Raising a 2-RDM bound without knowing the answer: three C–H σ bonds and one lone pair of isopropylamine with its C3–H11 bond stretched to 2.05 Å

Isopropylamine (C₃H₉N, SMILES CC(C)N, with its heavy atoms numbered from the left), with its C3–H11 bond stretched from 1.09 to 2.05 Å. Bond lengths in Å: C3–H9, C3–H10 1.09. We keep 8 electrons in 7 delocalized RHF/6-31G orbitals, named by their main parts, and freeze the other 26. Filled in the mean field: 1 = σ(C3–H9) + σ(C3–H10), 2 = σ(C3–H9) − σ(C3–H10), 3 = sp(N), 4 = σ(C3–H11). Empty: 5 = σ*(C3–H11), 6 = σ*(C3–H9) + σ*(C3–H10), 7 = σ*(C3–H9) − σ*(C3–H10).

H = Σ h_pq E_pq + ½ Σ (pq|rs)(E_pq E_rs − δ_qr E_ps), where E_pq = a_p†a_q + b_p†b_q, and a and b annihilate up and down electrons. Our bounds are for this finite model, defined by these rounded integrals, with h_pq = h_qp, (pq|rs) = (qp|rs) = (rs|pq) and all others zero. Repulsion integrals under 15 were replaced by their mean field. All energies are in millihartree.
h11 = −3321, h22 = −3029, h33 = −2214, h44 = −2410, h55 = −2445, h66 = −2286, h77 = −2292, h14 = 55, h15 = −68, h16 = −323, h23 = 86, h27 = −275, h34 = −30, h36 = 18, h37 = 20, h45 = −463
(11|11) = 598, (11|22) = 525, (11|33) = 174, (11|44) = 330, (11|55) = 402, (11|66) = 555, (11|77) = 517, (22|22) = 518, (22|33) = 190, (22|44) = 316, (22|55) = 377, (22|66) = 500, (22|77) = 517, (33|33) = 696, (33|44) = 171, (33|55) = 175, (33|66) = 174, (33|77) = 185, (44|44) = 438, (44|55) = 446, (44|66) = 306, (44|77) = 324, (55|55) = 502, (55|66) = 372, (55|77) = 395, (66|66) = 553, (66|77) = 509, (77|77) = 547
(12|12) = 137, (14|14) = 31, (15|15) = 41, (16|16) = 110, (17|17) = 52, (25|25) = 15, (26|26) = 68, (27|27) = 119, (45|45) = 154, (56|56) = 22, (57|57) = 22, (67|67) = 106
(11|14) = −35, (11|15) = 17, (11|16) = 92, (11|23) = −45, (11|27) = 29, (11|45) = 127, (22|14) = −27, (22|16) = 41, (22|23) = −41, (22|27) = 39, (22|45) = 115, (33|23) = 59, (33|27) = 18, (33|34) = 30, (33|36) = −18, (33|37) = −20, (33|45) = 20, (44|14) = 34, (44|15) = 26, (44|16) = 46, (44|23) = −16, (44|27) = 56, (44|45) = −32, (55|14) = 31, (55|15) = 41, (55|16) = 79, (55|23) = −23, (55|27) = 87, (55|45) = 17, (66|14) = −42, (66|16) = 69, (66|23) = −42, (66|45) = 118, (66|46) = −15, (77|14) = −22, (77|15) = 19, (77|16) = 43, (77|23) = −41, (77|27) = 54, (77|45) = 126
(12|13) = −19, (12|17) = −29, (12|26) = −57, (12|47) = 29, (12|57) = 33, (12|67) = 106, (13|67) = −15, (14|15) = 29, (14|27) = 20, (15|16) = 16, (15|27) = 28, (15|45) = 22, (15|56) = 19, (16|27) = 78, (16|45) = 39, (16|46) = −24, (17|25) = 15, (17|26) = 51, (17|67) = −44, (24|67) = −17, (26|47) = −17, (26|67) = −65, (27|37) = −15, (27|45) = 38, (27|46) = −21, (27|56) = −15, (45|46) = −15, (46|56) = 15, (47|57) = 16, (47|67) = 22, (57|67) = 23

We want a good lower bound on the energy E of the lowest singlet, and will compare with a trial state only at the end. The variational 2-RDM (two-electron reduced density matrix) lower bound, or bootstrap, is a semidefinite program. Its unknowns are the one- and two-body moments (expectation values), and it minimizes ⟨H⟩ under conditions that the true state meets. The moments that it finds, the minimizer, need not be those of any state. They can be taken real, and averaged over spin rotations. We start with the sum rules ⟨N⟩ = 8, ⟨E_pq N⟩ = 8⟨E_pq⟩ and ⟨S²⟩ = 0, and with ⟨O†O⟩ ≥ 0 for every O that removes two electrons (the P condition), adds two (Q) or moves one (G). At each step we try further conditions, going on to larger ones, up to a limit, if none gains much. We shortlist them by their results, and from that list keep the cheapest that gains at least half as much as the best.

For orbital 1, say, α1 = a1†a1, β1 = b1†b1, α1′ = 1 − α1, n1 = E11, m1 = 2 − n1, S1 is its spin, and z1, s1 and d1 project on zero, single and double occupation. Numbers are computed in floating point unless they are called proved. Proved bounds are rounded outwards. Unproved energies and gains can be off by 1 in their last digit, as we round them so that they add up. Working uses the printed numbers, an expectation value given without working uses the unrounded moments, and a 0 may be a small number rounded.

Step 1. P, Q and G give −13300.349. We show a few of the moments, rounded, in units of 10⁻⁴.
moment | meaning | minimizer
n5 | electrons in σ*(C3–H11) | 1590
m4 | holes in σ(C3–H11) | 1569
m2 | holes in orbital 2 | 258
m4n5 | holes in σ(C3–H11) times electrons in σ*(C3–H11) | 3087
m2n7 | holes in orbital 2 times electrons in orbital 7 | 412
m1n6 | holes in orbital 1 times electrons in orbital 6 | 354
S1·S2 | spin correlation of orbital 1 and orbital 2 | −41
S6·S7 | spin correlation of orbital 6 and orbital 7 | −37
S4·S5 | spin correlation of σ(C3–H11) and σ*(C3–H11) | −22
E54² | a pair from σ(C3–H11) to σ*(C3–H11) | −5209
E72² | a pair from orbital 2 to orbital 7 | −1473
E61² | a pair from orbital 1 to orbital 6 | −1216

Erdahl's T2 condition is ⟨O†O + OO†⟩ ≥ 0 for any sum O of products of a creator followed by two annihilators. The three-body terms cancel. The negative eigenvalues of the whole T2 matrix, over spin orbitals, add up to −9630 in those units, with most weight on products of the orbitals 4†16 (4%), 1†45 (3%), 6†45 (3%) and 4†15 (2%).

To find the numbered tests, we scan thousands of simple inequalities at the minimizer, and pick a few that it breaks, favouring short ones with a large estimated gain.

(1) This tests the amplitude for moving a pair from orbital 6 to orbital 7 with the T2 operators u = b7†b1a6, v = b6†b1a7 and w = a4†a6a7, writing (u,v) for ⟨u†v + vu†⟩.
(u,u) = ⟨β1α6β7′ + β1′α6′β7⟩ = ⟨½ n6 − ¼ m1n6 + ¼ m1n7 − ¼ n6n7 − ⅓ S1·S6 − ⅓ S1·S7 + ⅓ S6·S7⟩ = ½(223) − ¼(354) + ¼(195) − ¼(198) − ⅓(−6) − ⅓(16) + ⅓(−37) ≈ 6.6
(v,v) = ⟨β1β6′α7 + β1′β6α7′⟩ = ⟨½ n7 + ¼ m1n6 − ¼ m1n7 − ¼ n6n7 − ⅓ S1·S6 − ⅓ S1·S7 + ⅓ S6·S7⟩ = ½(245) + ¼(354) − ¼(195) − ¼(198) − ⅓(−6) − ⅓(16) + ⅓(−37) ≈ 97
(w,w) = ⟨α4′α6α7 + α4α6′α7′⟩ = ⟨1 − ½ m4 − ½ n6 − ½ n7 + ¼ m4n6 + ¼ m4n7 + ¼ n6n7 − ⅓ S4·S6 − ⅓ S4·S7 + ⅓ S6·S7⟩ = 10000 − ½(1569) − ½(223) − ½(245) + ¼(215) + ¼(193) + ¼(198) − ⅓(−5) − ⅓(1) + ⅓(−37) = 9122
(u,v) = ⟨−a7†b7†b6a6⟩ = ⟨−½ E76²⟩ = −½(73) = −36.5
(u,w) = ⟨−a7†b7†b1a4⟩ = ⟨−½ E71E74⟩ = −½(−578) = 289
(v,w) = ⟨a6†b6†b1a4⟩ = ⟨½ E61E64⟩ = ½(577) = 288.5
For O = 20u + 8v − w, (O,O) = 400(6.6) + 64(97) + 9122 + 320(−36.5) − 40(289) − 16(288.5) = −9886, which is impossible.

(2) The spin of orbital 7 can couple to orbital 6 only while that holds one electron, and S6·S7 is −¾ in a singlet and ¼ in a triplet. So S6·S7 ≥ −¾ s6.
⟨¾ s6 + S6·S7⟩ = ¾(42) + (−37) = −5.5, which is impossible.

T2′ extends T2 by letting each of its two squares add its own single annihilators, on any of the same orbitals, to O. Braces limit O to some orbitals. Three sets in braces give the orbitals for each of O's three factors. Doublet or quartet limits O to that spin. We can ask that a few orbitals have a positive reduced density matrix, with only the electron numbers and spins that the other orbitals can complete. Its higher moments are new unknowns, shared with any other condition on those orbitals.
A condition's cost is its number of Lagrange multipliers: one for an equation or inequality, and r(r + 1)/2 for each spin block with r rows, which makes 3724 for P, Q and G. Its least eigenvalue is that of its matrix at the current minimizer, in the moments' units, with a row for each distinct product of operators. Its gain is the rise in the bound when we add it and solve again. A density matrix has a row for each allowed state. Higher moments are chosen to make the least eigenvalue as large as possible, even where kept conditions share them.
To search for good orbitals for a type of condition, we estimate the gains of many choices, solve with up to three of the most promising, and list the best. Other candidates may just take the orbitals of a numbered test. In all we solve with 16 conditions, and list 8.
condition | cost | least eigenvalue | gain
(1) alone | 1 | – | 0.240
(1) with any coefficients | 6 | −22 | 0.285
density matrix of {6,7} | 15 | −0.85 | 0.011
T2 on {6,7} | 39 | −3.4 | 0.011
doublet T2 on {1,5,6}†{1,5}{4,5} | 231 | −41 | 0.470
quartet T2 on {1,4,5,6} | 300 | −52 | 1.646
T2 on {1,4,5,6}†{4,5}{1,4,5} | 606 | −56 | 1.272
T2′ on {1,4,5,6}†{1,5}{4,5} | 744 | −57 | 1.340
We keep quartet T2 on {1,4,5,6}, and the bound rises to −13298.703.

Step 2. From here on we mostly pick moments that have changed a lot, or that a test below depends on.
moment | meaning | last minimizer | minimizer
n6 | electrons in orbital 6 | 223 | 201
m1m2 | holes in orbital 1 times holes in orbital 2 | 184 | 147
m1m4 | holes in orbital 1 times holes in σ(C3–H11) | 240 | 111
S2·S4 | spin correlation of orbital 2 and σ(C3–H11) | 7 | −20
E61² | a pair from orbital 1 to orbital 6 | −1216 | −1328

T1 is like T2, but for products of three annihilators. The negative eigenvalues of T1 add up to −1040, led by 126 (12%), 457 (10%), 156 (6%) and 146 (5%). Those of T2 add up to −5051, led by 7†16 (4%), 2†45 (3%), 2†16 (3%) and 6†27 (3%).

(3) An odd number of electrons in orbitals 1, 2 and 6 leaves a net spin. With Y = m1 + m2 − n6 − 1 and T = S1 + S2 + S6, Y + 2Tz is odd, so its square is at least 1, and averaging over rotations gives 3Y² + 4T² ≥ 3.
⟨Y²⟩ = ⟨1 − m1 − m2 + 3 n6 + 2 z1 + 2 z2 + 2 d6 + 2 m1m2 − 2 m1n6 − 2 m2n6⟩ = 10000 − 205 − 267 + 3(201) + 2(66) + 2(78) + 2(76) + 2(147) − 2(306) − 2(199) = 9855
⟨T²⟩ = ⟨¾ s1 + ¾ s2 + ¾ s6 + 2 S1·S2 + 2 S1·S6 + 2 S2·S6⟩ = ¾(74) + ¾(110) + ¾(48) + 2(−52) + 2(−7) + 2(3) = 62
⟨3Y² + 4T² − 3⟩ = 3(9855) + 4(62) − 30000 = −187, which is impossible.

(4) W = S6·S7 − S4·S6 vanishes unless orbital 6 has an unpaired electron. If only orbital 7 has one too, W ≥ −¾, and if only 4 has, W ≥ −¼. If both have, W is 0 in the quartet and ±½√3 in the doublets. So, rounding down, W ≥ −⅞ s6.
⟨⅞ s6 + S6·S7 − S4·S6⟩ = ⅞(48) + (−45) − 12 = −15, which is impossible.

We solve with 18 conditions, and list 10.
condition | cost | least eigenvalue | gain
(3) alone | 1 | – | 0.054
(3) for every choice of orbitals | 35 | – | 0.054
T2 on {6,7} | 39 | −5.6 | 0.035
density matrix of {4,6,7} | 105 | −0.82 | 0.090
T2 on {6,7}†{1,4}{6,7} | 172 | −20 | 0.318
(4) for every choice of orbitals | 210 | – | 0.046
quartet T2 on {1,2,6,7} | 300 | −15 | 0.525
T1 on {2,7}{2,6,7}{1,2,5,6} | 328 | −23 | 0.799
T2′ on {1,4,5,6}†{1,5}{4,5} | 744 | −16 | 0.198
T1 on {1,2,5,6,7} | 875 | −25 | 1.746
The last addition has cut the gain of T2′ on {1,4,5,6}†{1,5}{4,5} from 1.340 to 0.198. We keep T1 on {1,2,5,6,7}, and the bound rises to −13296.957.

Step 3.
moment | meaning | last minimizer | minimizer
m1 | holes in orbital 1 | 205 | 185
S2·S4 | spin correlation of orbital 2 and σ(C3–H11) | −20 | −3
S5·S7 | spin correlation of σ*(C3–H11) and orbital 7 | −23 | −7
E41 | an electron from orbital 1 to σ(C3–H11) | −121 | −133
E71E62 | electrons from orbital 1 to orbital 7 and from orbital 2 to orbital 6 | −646 | −542

The negative eigenvalues of T1 add up to −567, led by 245 (7%), 167 (7%), 126 (7%) and 457 (6%). Those of T2 add up to −2884, led by 2†16 (3%), 7†16 (3%), 7†45 (2%) and 4†45 (2%).

(5) This tests the amplitude for moving an electron from orbital 1 to σ(C3–H11) with the T2 operators u = b1†a1a2, v = b4†a2a4, w = b6†a1a7 and x = b4†a1a2.
(u,u) = ⟨α1β1′α2 + α1′β1α2′⟩ = ⟨½ m1 − z1 + ⅔ S1·S2⟩ = 5
(v,v) = ⟨α2α4β4′ + α2′α4′β4⟩ = ⟨½ m4 − z4 + ⅔ S2·S4⟩ = 32
(w,w) = ⟨α1β6′α7 + α1′β6α7′⟩ = ⟨½ n7 + ¼ m1n6 − ¼ m1n7 − ¼ n6n7 + ⅓ S1·S6 + ⅓ S1·S7 + ⅓ S6·S7⟩ = 97
(x,x) = ⟨α1α2β4′ + α1′α2′β4⟩ = ⟨½ m4 + ¼ m1m2 − ¼ m1m4 − ¼ m2m4 + ⅓ S1·S2 + ⅓ S1·S4 + ⅓ S2·S4⟩ = 747
(u,v) = ⟨a1†b4†b1a4⟩ = ⟨−⅔ S1·S4⟩ = 9
(u,w) = ⟨−a7†b1†b6a2⟩ = ⟨−⅙ E12E76 − ⅓ E72E16⟩ = −18
(u,x) = ⟨−b4†b1 + b4†b1α1′ + b4†b1α2′⟩ = ⟨−½ E41 + ½ E41m1 + ⅓ E41m2 − ⅙ E42E21⟩ = 69
(v,w) = 0
(v,x) = ⟨a4†a1α2′ − a4†a1β4′⟩ = ⟨−½ m4E41 + ⅙ E41m2 + ⅙ E42E21⟩ = 71
(w,x) = ⟨−a7†b4†b6a2⟩ = ⟨−⅙ E42E76 − ⅓ E72E46⟩ = 0
For O = 13u − 2v + 2w − x, (O,O) = 169(5) + 4(32) + 4(97) + 747 − 52(9) + 52(−18) − 26(69) − 8(0) + 4(71) − 4(0) = −806, which is impossible.

We solve with 27 conditions, and list 12.
condition | cost | least eigenvalue | gain
(5) with any coefficients | 10 | −4.7 | 0.069
quartet T2 on {1,2,4,7} | 300 | −6.5 | 0.158
density matrices of all pairs | 315 | 0.01 | 0.000
T1 on {2,7}{2,6,7}{1,2,5,6} | 328 | 0.46 | 0.000
T2 on {1,4,5} | 423 | −7.6 | 0.049
T1 on {1,2,4,6,7} | 875 | −14 | 0.569
doublet T2 on {1,4,6}†{2,7}{1,4,5,6} | 1176 | −15 | 0.244
T1 on {1,4,6,7}{1,4,6,7}{2,4,5,6} | 1411 | −16 | 0.947
density matrices of {1,4,5,6} and {1,4,5,7} | 1804 | −0.41 | 1.055
T2 on {1,4,5,6} | 2380 | −14 | 0.295
T1 on {1,2,4,5,6,7} | 2695 | −24 | 1.805
quartet T2 on {1,2,4,5,7}†{1,4,5,6,7}{2,4,5,6,7} | 2850 | −20 | 1.422
We keep T1 on {1,4,6,7}{1,4,6,7}{2,4,5,6}, and the bound rises to −13296.010.

Step 4.
moment | meaning | last minimizer | minimizer
n5n7 | electrons in σ*(C3–H11) times electrons in orbital 7 | 132 | 96
S4·S7 | spin correlation of σ(C3–H11) and orbital 7 | −11 | 1
S5·S7 | spin correlation of σ*(C3–H11) and orbital 7 | −7 | −15
E52² | a pair from orbital 2 to σ*(C3–H11) | −209 | −338
E61E72 | electrons from orbital 1 to orbital 6 and from orbital 2 to orbital 7 | −973 | −991

The negative eigenvalues of T1 add up to −243, led by 247 (6%), 245 (6%), 257 (5%) and 167 (5%). Those of T2 add up to −1461, led by 5†45 (4%), 4†45 (3%), 2†16 (2%) and 2†17 (2%).

We solve with 11 conditions, and list 6.
condition | cost | least eigenvalue | gain
doublet T2 on {1,2,5}†{5,6}{1,2,4,5,6} | 1176 | −5.4 | 0.053
T1 on {1,2,4,5,6,7} | 2695 | −13 | 0.858
quartet T2 on {1,2,4,5,6,7} | 4095 | −15 | 0.922
T2′ on {1,2,4,5}†{1,4,5}{2,4,5,7} | 4761 | −12 | 0.133
all of T1 | 6958 | −14 | 1.125
T2′ on {1,4,5,6,7}†{5,6,7}{1,2,4,5} | 9668 | −13 | 0.558
We keep T1 on {1,2,4,5,6,7}, and the bound rises to −13295.152.

Step 5.
moment | meaning | last minimizer | minimizer
m2n5 | holes in orbital 2 times electrons in σ*(C3–H11) | 133 | 82
m4n7 | holes in σ(C3–H11) times electrons in orbital 7 | 72 | 34
n5n7 | electrons in σ*(C3–H11) times electrons in orbital 7 | 96 | 55
E52E74 | electrons from orbital 2 to σ*(C3–H11) and from σ(C3–H11) to orbital 7 | 156 | 230
E61E72 | electrons from orbital 1 to orbital 6 and from orbital 2 to orbital 7 | −991 | −1003

The negative eigenvalues of T1 add up to −58, led by 367 (12%), 127 (9%), 177 (6%) and 267 (6%). Those of T2 add up to −670, led by 4†45 (5%), 5†45 (5%), 2†17 (3%) and 4†37 (3%).

We solve with 8 conditions, and list 7.
condition | cost | least eigenvalue | gain
density matrix of {1,4,5,6} | 902 | −0.11 | 0.185
T1 on {5,6,7}{1,2,3,4,6,7}{1,2,4,5,6,7} | 4501 | −3.1 | 0.125
all of T1 | 6958 | −4.3 | 0.267
T2 on {2,4,5,6,7} | 9150 | −7.6 | 0.103
T2 on {1,2,4,5,6,7}†{1,2,4}{1,4,5,6,7} | 14874 | −12 | 0.426
T2 on {1,2,4,5,6,7} | 27531 | −19 | 0.856
T2 on {1,2,3,4,5,6,7}†{1,2,4,5,6}{1,2,4,5,6,7} | 35700 | −19 | 1.020
We keep T2 on {1,2,4,5,6,7}, and the bound rises to −13294.296.

We stop here, at our limit of five steps.

How much is still missing? The bound has risen by 6.053, while the sum of T2's negative eigenvalues, in units of 10⁻⁴, has gone from −9630 to −218. But that sum can't see what T2 itself misses, so a small one doesn't mean a small gap. To know, we need an upper bound.
A configuration lists the number of electrons in each orbital. The upper bound comes from a trial state, here the lowest singlet eigenvector, at −13293.591. Its main configurations, with their weights rounded down, are 2222000 90.2%, 2220200 7.2%, 1122011 0.53%, 2022002 0.45%, 0222020 0.25%, 2221100 0.20%. So the gap was 6.758 and is now 0.705, with 90% of it closed.

These five additions cost 32812. Leaving out each addition in turn would lose 0.000, 0.000, 0.000, 0.009 and 0.856. So T1 on {1,4,6,7}{1,4,6,7}{2,4,5,6}, for one, could now be dropped. For comparison, P, Q and G would leave 1.296 with all of T1 at a cost of 6958, or 0.123 with all of T2′ at a cost of 74781.

For the conditions that we kept, the Lagrange multipliers write H as a constant plus terms with nonnegative expectation values (a sum-of-squares certificate, too long to print). Rounding them and the trial state, checking in exact arithmetic and rounding the result outwards proves −13294.297 ≤ E ≤ −13293.591.
Evaluating the certificate in the trial state shows where the remaining gap is, rounded so as to add up: 0.045 in P, 0.074 in Q, 0.212 in G, 0.035 in T1 on {1,2,4,5,6,7} and 0.339 in T2 on {1,2,4,5,6,7}. The other conditions have under 0.001 each.